Weighted clusters for the spin-1 bilinear-biquadratic model on the simple cubic lattice, b = −2

Spins 1 sit on the infinite simple cubic lattice. Its 3D cell has one site (A), and A(1,0,0) is A shifted by (1,0,0) cells. Each cell's three bonds are equivalent, with J = 1: A–A(1,0,0), A–A(0,1,0), A–A(0,0,1).
H = Σ J [Sᵢ·Sⱼ + b (Sᵢ·Sⱼ)²] counts each bond once, with b = −2 and ħ = 1. Bound the ground-state energy per site, e.

Bounds are rounded outwards (lower ones down, upper ones up), and a tiny safety margin can shift even round values. Gaps and percentages come from the printed numbers.

Let c be the mean of ⟨S·S⟩ over the bonds and q that of ⟨(S·S)²⟩ over the bonds. Then e = 3c − 6q. One bond has S·S = −2, −1, 1 at total spin 0, 1, 2, with levels −10, −3, −1. Term by term, e ≥ −3 × 10 = −30.0000.

Any state bounds e from above. These repeat a unit along the given cell vectors, perhaps with commuting or disjoint gates on top, so that interval arithmetic can evaluate them on the infinite lattice.
optimized unit | repeated by | e ≤
two unentangled spins | (1,1,0) (1,0,1) (0,1,1) | −15 + 10⁻⁶
one 8-site cluster | (2,0,0) (0,2,0) (0,0,2) | −15.6263
one 8-site cluster joined by two 3-site and one 2-site gate | (2,0,0) (0,2,0) (0,0,2) | −15.8651

For Anderson's cluster bound, spread one cell's total couplings, 3 for c and −6 for q, over the matching terms in a cluster, to make an operator W. Averaged over its symmetry copies, ⟨W⟩ = e in the ground state, so e ≥ λ for its lowest eigenvalue λ. The weights can be tuned, and other terms added with weights that cancel over equivalent places, since neither changes that average. These are six of 21 clusters tried with tuned weights, each the best trade-off of bound and simplicity in its size range, except V, picked as a weaker contrast:
I, A with two of its six neighbours: A, A(−1,0,0), A(1,0,0)
II, A with four of its six neighbours: A, A(0,1,0), A(0,−1,0), A(0,0,1), A(0,0,−1)
III, A with its six neighbours: A, A(1,0,0), A(−1,0,0), A(0,1,0), A(0,−1,0), A(0,0,1), A(0,0,−1)
IV, A with its six neighbours and one further site: A, A(−1,0,0), A(1,0,0), A(−2,0,0), A(0,1,0), A(0,−1,0), A(0,0,1), A(0,0,−1)
V, a hexagon with two of its 20 neighbours: A, A(1,0,0), A(1,1,0), A(1,1,1), A(0,1,1), A(0,0,1), A(0,1,0), A(1,0,1)
VI, A with its six neighbours and two further sites: A, A(−1,0,0), A(1,0,0), A(−2,0,0), A(2,0,0), A(0,1,0), A(0,−1,0), A(0,0,1), A(0,0,−1)

The table has certified lower bounds on e, with the number of free weights in brackets. The gap is from a row's best bound to the best trial state's energy, relative to 7.8651, that state's depth below the infinite-temperature energy −8.
cluster | sites | bonds | equal weights | tuned weights | added pair terms | added four-site terms | gap | seconds
I | 3 | 2 | −21.9353 | none free | none free | not run | 77% | <0.1
II | 5 | 4 | −18.2595 | none free | none free | none free | 30% | 0.1
III | 7 | 6 | −17.1189 | none free | none free | none free | 16% | 0.2
IV | 8 | 7 | −18.2322 | −17.1094 (6) | −17.0082 (14) | −17.0074 (30) | 15% | 3
V | 8 | 12 | −18.9069 | none free | none free | none free | 39% | 0.1
VI | 9 | 8 | −19.0855 | −17.1007 (4) | −17.0002 (10) | not run | 14% | 3
On VI, tuned weights close 62% of the gap from −19.0855 and added pair terms 3.1%. The 7 sites of III beat the 8 of V by 1.788.

Number the sites of III from 1 to 7. Equal weights put 0.5 for c on 1–2, 1–3, 1–4, 1–5, 1–6, 1–7; −1 for q on 1–2, 1–3, 1–4, 1–5, 1–6, 1–7. For total Sᶻ = 3, 4, 5, 6, 7, W's lowest levels are −17.1189, −17.1189, −17.1189, −6.5000, −3.0000, and no other sector goes below the least of them. Interval Cholesky factorization proves W ≥ −17.1189, so e ≥ −17.1189.

The best lower bound is the table's entry for VI with added pair terms, whose certificate isn't printed. So −17.0002 ≤ e ≤ −15.8651, which is 0.8651 to 2.0002 below the unentangled state's −15. Diagonalizing 11 sites with periods (2,−1,0) (1,2,−1) (1,0,2) gives an uncertified −14.8100, which the upper bound rules out for the infinite lattice.
uncertified mean | optimum of cluster VI | best trial state | difference × coefficient in e
c | −1.1006 | −1.0302 | 0.2112
q | 2.2830 | 2.1291 | 0.9234
The last column adds up to 1.1346, which differs from cluster VI's gap of 1.1351 owing to rounding.

Retuning cluster IV, without added terms, at other values of b gives these bounds, beside its uncertified means:
b | e ≥ | c | q
−3.5 | −27.5219 | −1.06 | 2.32
−3 | −24.0448 | −1.07 | 2.32
−2.5 | −20.5731 | −1.08 | 2.31
−1.5 | −13.6577 | −1.11 | 2.30
−1 | −10.2256 | −1.13 | 2.28
0 | −3.5001 | −1.17 | 2.18
Used as a trial state at another b, the original ground state has energy e + (3q)(b + 2), which can't be below that row's bound. Since e ≤ −15.8651, b = 0 gives q ≥ (−3.5001 + 15.8651)/6 ≥ 2.060 and b = −3.5 gives q ≤ (−27.5219 + 15.8651)/(−4.5) ≤ 2.591.